Casimir bounds for spins 2 on a pair of butterflies linked at the bodies

All 8 sites have spin s = 2. H = Σ J Sᵢ·Sⱼ over 12 bonds:
J = 4 on 1–2, 5–6
J = 1 on 1–3, 1–4, 1–5, 2–3, 2–4, 2–6, 5–7, 5–8, 6–7, 6–8
Bound E₀, the lowest of its 390,625 energies, by splitting H into solvable pieces.

Bounds are rounded outwards (lower ones down, upper ones up). Gaps, the slack and its shares come from the printed numbers.

If H is a sum of pieces, E₀ is at least the sum of their lowest eigenvalues. S(A) sums the spins on the sites A, so S(A)² = Σ s(s+1) + 2Σ Sᵢ·Sⱼ. Two such spins of sizes a and b, coupled to c (written a ⊗ b → c), have S(A)·S(B) = [c(c+1) − a(a+1) − b(b+1)]/2. Images are under the 16 symmetries generated by (7 8), (3 4), (1 2)(5 6) and (1 5)(2 6)(3 7)(4 8).

Minimizing each bond, E₀ ≥ −2×4×2×(2 + 1) − 10×2×(2 + 1) = −108. That would need S₁·S(2,3,4,5) = −4×6 = −24, below its minimum −18.

A star is a site with some of its neighbours. A linear program shares the couplings among stars:
  0.25 S₁·S(2,3,5) ≥ −0.25×2×(6 + 1) = −3.5 [8 images]
  0.75 S₁·S(2,3) ≥ −0.75×2×(4 + 1) = −7.5 [8 images]
Pairs in several pieces get their full J: 4×0.75 + 4×0.25 = 4 on 1–2; 0.75 + 0.25 = 1 on 1–3; 4×0.25 = 1 on 1–5 (and pairs equivalent by symmetry). So E₀ ≥ −8×3.5 − 8×7.5 = −88. No weights do better: ⟨Sᵢ·Sⱼ⟩ = −6 on 1–2, 5–6; −4 on 1–3, 1–4, 1–5, 2–3, 2–4, 2–6, 5–7, 5–8, 6–7, 6–8 obeys all such inequalities at this energy. But it makes S(1,2,3)² = 18 + 2×(−6 − 2×4) = −10, below its minimum 0.

Adding triangles:
  0.5 S₁·S(2,5) ≥ −0.5×2×(4 + 1) = −5; likewise S₂·S(1,6), S₅·S(1,6) and S₆·S(2,5)
  0.5 S(1,2,3)² ≥ 0; likewise S(1,2,4)², S(5,6,7)² and S(5,6,8)²
  S₁·S₂ ≥ −2×(2 + 1) = −6; likewise S₅·S₆
Pairs in several pieces get their full J: 3×1 + 2×0.5 = 4 on 1–2; 2×0.5 = 1 on 1–5 (and pairs equivalent by symmetry). Subtract the squares' s(s+1) terms, 6×6 = 36. So E₀ ≥ −4×5 − 2×6 − 36 = −68. Bicliques such as S(1,2)·S(3,4) gain nothing.

S(A)², S(B)² and S(A)·S(B) commute, so mixed pieces are solvable too, bonded or not:
  (1/2) S(1,2)·S(3,4,5,6) + (9/8) S(1,2)² + (1/32) S(3,4,5,6)² is least at 2 ⊗ 8 → 6: (1/2)×(−18) + (9/8)×6 + (1/32)×72 = 0 [2 images]
  (1/2) S(1,2)·S(3,4) + (23/32) S(1,2)² is least at 1 ⊗ 4 → 3: (1/2)×(−5) + (23/32)×2 = −17/16 [2 images]
  −(1/16) S(1,2)·S(7,8) + (1/8) S(1,2)² − (1/32) S(7,8)² is least at 1 ⊗ 4 → 5: −(1/16)×4 + (1/8)×2 − (1/32)×20 = −5/8 [2 images]
  −S₁·S₆ ≥ −2×2 = −4; likewise S₂·S₅
Pairs in several pieces get their full J: 9/4 + 23/16 + 1/4 + 1/16 = 4 on 1–2; 2×1/2 = 1 on 1–3, 1–5; 2×1/2 − 1 = 0 on 1–6; 1/16 − 1/16 = 0 on 1–7, 3–4 (and pairs equivalent by symmetry). Subtract the squares' s(s+1) terms, 8×6 = 48. So E₀ ≥ −2×17/16 − 2×5/8 − 2×4 − 48 = −475/8.

Any state's mean energy bounds E₀ from above. A collinear state with 2, 5 down frustrates 1–3, 1–4, 6–7, 6–8 and gives −2×16 − 6×4 + 4×4 = −40. In a coupled state Sᵢ acts as gᵢS(A) (projection theorem), with g = 1 at first. Joining A to B adds the energy K times the product S(A)·S(B), where K = Σ J gᵢgⱼ over the bonds between them:
  Align S(1,6) to 4: g = 1/2.
  Align S(2,5) to 4: g = 1/2.
  Align S(3,4,7,8) to 8: g = 1/4.
  S(1,6) with S(2,5), 4 ⊗ 4 → 1: product (2 − 20 − 20)/2 = −19, K = 2×4×(1/2)×(1/2) + 2×1×(1/2)×(1/2) = 2.5, energy −47.5; g scales by 1/2 and 1/2.
  S(1,2,5,6) with S(3,4,7,8), 1 ⊗ 8 → 7: product (56 − 2 − 72)/2 = −9, K = 8×1×(1/4)×(1/4) = 0.5, energy −4.5.
So E₀ ≤ −47.5 − 4.5 = −52, with S = 7.

method | certified E₀ | relative gap to −55.505
12 bonds | ≥ −108.000 | 95%
+ 48 stars | ≥ −88.000 | 59%
+ 4 triangles | ≥ −68.000 | 23%
+ 3 bicliques | ≥ −68.000 | 23%
8 pieces as above | ≥ −59.375 | 7.0%
SDP, ⟨O†O⟩ ≥ 0 for O linear in the spins (7 moments, <0.1 s) | ≥ −66.001 | 19%
SDP, O quadratic (67 moments, <0.1 s) | ≥ −56.717 | 2.2%
collinear | ≤ −40.000 | 28%
coupled | ≤ −52.000 | 6.3%
matrix-product state (25 multiplets kept, S = 0, 0.9 s) | ≤ −55.505 | 0

Uncertified ⟨Sᵢ·Sⱼ⟩, averaged over images, in the matrix-product state (coupled state in brackets): −5.00 (−4.75) on 1–2, −0.97 (−0.56) on 1–3, −3.87 (−4.75) on 1–5. The last split's slack, −55.505 + 59.375 = 3.87, divides among its pieces by how far their means in that state (from unrounded correlations) exceed their minima:
piece | mean | minimum | share with images
−S₁·S₆ | −3.165 | −4 | 43%
0.5 S(1,2)·S(3,4) + (23/32) S(1,2)² | −0.50 | −1.0625 | 29%
0.5 S(1,2)·S(3,4,5,6) + 1.125 S(1,2)² + (1/32) S(3,4,5,6)² | 0.496 | 0 | 26%
−0.0625 S(1,2)·S(7,8) + 0.125 S(1,2)² − (1/32) S(7,8)² | −0.581 | −0.625 | 2%